Binary alloy on the hcp lattice, with V₁, V₁′, V₃ and W

The infinite hcp lattice consists of the integer points (x, y, z) with x − y ≡ 0 mod 3 for even z and x − y ≡ 1 mod 3 for odd z, with metric R² = x² + xy + y² + 2z². Each site has an occupation n = 0 or 1, and H = Σ V nᵢnⱼ + Σ W nᵢnⱼnₖ, counting each pair once, with couplings labelled by symmetry class. A solute atom has n = 1, and a host atom n = 0. W acts on every image of the right triangle (0,0,0), (1,1,0), (0,2,1) (12 per site).

class | R² | example | pairs per site
1 | 3 | (0,0,0) to (1,1,0), Δz = 0 | 3
1′ | 3 | (0,0,0) to (1,0,1), Δz = ±1 | 3
3 | 8 | (0,0,0) to (0,0,2) | 1

Bound the least energy per site E₀ at each concentration θ from 0 to 1/2, for (V₁, V₁′, V₃, W) = (8, 7, 1, 1) and (12, 10, 5, 1).

With spatial averages θ = ⟨n⟩, P = ⟨nᵢnⱼ⟩ and T = ⟨nᵢnⱼnₖ⟩, the energy per site is E = 3V₁P₁ + 3V₁′P₁′ + V₃P₃ + 12WT. An inequality that holds in every state of a small cluster can be averaged over all the cluster's symmetry images. That makes it a linear constraint on these moments in any configuration, periodic or not. Below, a, b, c, … are the values on a cluster's sites, in order, and brackets give the classes of their pairs. Coexisting domains of two structures attain the chord between their points (θ, E). Kanamori's method proves a chord to be E₀ by writing E minus the chord as a sum of nonnegative terms.

For (8, 7, 1, 1), E = 24P₁ + 21P₁′ + P₃ + 12T. A search of periodic cells suggests these structures, with moments (θ, P₁, P₁′, P₃, T):
I: the pure host; (0, 0, 0, 0, 0); E = 0
II: solute atoms only where 2x − z ≡ 0 mod 5 (10-site cell, space group C2/c); (1/5, 0, 0, 0, 0); E = 0
III: solute atoms only at (0,0,0), (0,2,1), with periods (0,0,2), (2,2,0), (−2,4,0) (8-site cell, D0₁₉ order); (1/4, 0, 0, 1/4, 0); E = 1/4
IV: solute atoms only where y + z ≡ 0 mod 3 (6-site cell, space group C2/c); (1/3, 0, 1/9, 0, 0); E = 7/3
V: solute atoms only where 2x − z ≡ 0, 1 mod 5 (10-site cell, space group C2/c); (2/5, 1/15, 2/15, 0, 1/30); E = 24/5
VI: solute atoms only where y + 2z ≡ 0, 1 mod 4 (8-site cell, space group Pnma); (1/2, 1/6, 1/6, 1/2, 1/12); E = 9

Chord I–II is exact, as E = 24P₁ + 21P₁′ + P₃ + 12T ≥ 0.
On the triangular bipyramid a (1,0,−1), b (2,−1,0), c (0,0,0), d (1,1,0), e (1,0,1) [bc, bd, cd in class 1; ab, ac, ad, be, ce, de in 1′; ae in 3], the integer N = a+b+c+d+e has ⟨N⟩ = 5θ and ⟨N²⟩ = 5θ + 6P₁ + 12P₁′ + 2P₃, so (N−1)(N−2) ≥ 0 gives L₁ = 1 − 5θ + 3P₁ + 6P₁′ + P₃ ≥ 0.
Chord II–III is exact, as E − (5θ − 1) = L₁ + 21P₁ + 15P₁′ + 12T ≥ 0.
On the regular tetrahedron a (2,−1,0), b (0,0,0), c (1,1,0), d (1,0,1) [ab, ac, bc in 1; ad, bd, cd in 1′], N = a+b+c+d has ⟨N⟩ = 4θ and ⟨N²⟩ = 4θ + 6P₁ + 6P₁′, so (N−1)(N−2) ≥ 0 gives L₂ = 1 − 4θ + 3P₁ + 3P₁′ ≥ 0.
Chord III–IV is exact, as E − (25θ − 6) = L₁ + 5L₂ + 6P₁ + 12T ≥ 0.
On a (0,0,0), b (1,1,0), c (−1,2,0), d (0,3,0), e (1,0,1), f (−1,1,1), g (2,1,1), k (0,2,1), add these lines, whose means follow the arrows:
  −3(a + f) − 4(d + g) − 6(c + e) − 9(b + k) → −44θ
  4(bd + cd + eg + gk) + 3(bc + ek) + 2(ab + fk) + ac + ef → 28P₁
  6bk + 4(bg + dk) + 3(be + ck) + 2af + ae + cf → 24P₁′
  3(bce + cek) + 2(ack + aek + bcf + bef) + abk + ace + bfk + cef − (abf + afk) → 16T
Over 2⁸ states the least sum is −12, so L₃ = 3 − 11θ + 7P₁ + 6P₁′ + 4T ≥ 0.
Chord IV–V is exact, as E − (37θ − 10) = L₂ + 3L₃ + P₃ ≥ 0.
On the sites of L₁, N = a+b+c+d+e has ⟨N⟩ = 5θ and ⟨N²⟩ = 5θ + 6P₁ + 12P₁′ + 2P₃, so (N−2)(N−3) ≥ 0 gives L₄ = 3 − 10θ + 3P₁ + 6P₁′ + P₃ ≥ 0.
On a (0,0,0), b (1,1,0), c (−1,2,0), d (2,2,0), e (0,3,0), f (1,0,1), g (2,1,1), k (0,2,1), add:
  −(a + c + d + e + f + g + k) − 3b → −10θ
  ab + ac + bc + bd + be + de + fg → 7P₁
  bf + bg + bk → 3P₁′
  afk + cfk + dgk + egk → 4T
Over 2⁸ states the least sum is −3, so L₅ = 3 − 10θ + 7P₁ + 3P₁′ + 4T ≥ 0.
Chord V–VI is exact, as E − (42θ − 12) = 2L₃ + L₄ + L₅ ≥ 0.

The formation energies E − 58θ are −58/5 (II), −57/4 (III), −17 (IV), −92/5 (V) and −20 (VI). A linear program at fixed θ also bounds E₀, starting from the range that the one-site moment leaves each term alone (Fréchet's inequalities). The table gives its bound at the θ of II, III, IV, V and VI as larger clusters are admitted, and the worst gap there, relative to the 4 by which VI beats a random arrangement with the same θ, which has E = 13.

θ | 1/5 | 1/4 | 1/3 | 2/5 | 1/2 | gap
each term alone (Fréchet) | 0 | 0 | 0 | 0 | 0 | 225%
plus L on ≤ 4 sites | 0 | 0 | 7/3 | 21/5 | 7 | 50%
plus L on ≤ 5 sites | 0 | 1/4 | 7/3 | 21/5 | 7 | 50%
plus L on ≤ 8 sites | 0 | 1/4 | 7/3 | 24/5 | 9 | 0

For (12, 10, 5, 1), E = 36P₁ + 30P₁′ + 5P₃ + 12T. The candidates are:
I: θ = 0, E = 0
II: θ = 1/5, E = 0
IV: θ = 1/3, E = 10/3
V: θ = 2/5, E = 34/5
VII: solute atoms only where 3x + z ≡ 0, 1, 4, 5 mod 9 (18-site cell, space group C2/c); (4/9, 1/9, 5/27, 0, 1/27); E = 10
VIII: solute atoms only where 2x − z ≡ 0, 1, 5 mod 6 (6-site cell, space group C2); (1/2, 1/6, 2/9, 1/6, 1/18); E = 85/6

Chord I–II is exact, as E = 36P₁ + 30P₁′ + 5P₃ + 12T ≥ 0.
Chord II–IV is exact, as E − (25θ − 5) = 5L₁ + 21P₁ + 12T ≥ 0.
Chord IV–V is exact, as E − (52θ − 14) = 2L₁ + 3L₂ + 3L₅ + 3P₃ ≥ 0.
On (0,0,0), (1,1,0), (−1,2,0) [all pairs in class 1], (a+b+c−1)(a+b+c−2) ≥ 0 gives L₆ = 1 − 3θ + 3P₁ ≥ 0.
On a (2,−1,0), b (0,0,0), c (3,0,0), d (1,1,0), e (−1,2,0), f (2,2,0), g (0,3,0), k (1,0,1), l (2,1,1), m (0,2,1), add:
  −(a + b + c + e + f + g + k + l + m) − 4d → −13θ
  ac + ad + bd + be + cd + de + df + dg + fg → 9P₁
  dk + dl + dm → 3P₁′
  akl + bkm + ckl + ekm + flm + glm → 6T
Over 2¹⁰ states the least sum is −4, so L₇ = 4 − 13θ + 9P₁ + 3P₁′ + 6T ≥ 0.
Chord V–VII is exact, as E − (72θ − 22) = 4L₄ + 2L₆ + 2L₇ + P₃ ≥ 0.
On a (1,0,−1), b (1,−2,0), c (2,−1,0), d (0,0,0), e (3,0,0), f (1,1,0), g (−1,2,0), k (1,0,1), add:
  −2(a + b + e + g + k) − 4(c + d + f) → −22θ
  2(cd + cf + df) + bc + bd + ce + dg + ef + fg → 12P₁
  2ak → 2P₃
  abc + abd + ace + adg + aef + afg + bck + bdk + cek + dgk + efk + fgk → 12T
Over 2⁸ states the least sum is −8, so L₈ = 4 − 11θ + 6P₁ + P₃ + 6T ≥ 0.
Chord VII–VIII is exact, as E − (75θ − 70/3) = (13/3)L₄ + (7/3)L₆ + (4/3)L₇ + (2/3)L₈ ≥ 0.
The formation energies E − 83θ are −83/5 (II), −73/3 (IV), −132/5 (V), −242/9 (VII) and −82/3 (VIII).

The searches whose results were kept took 0.8 s.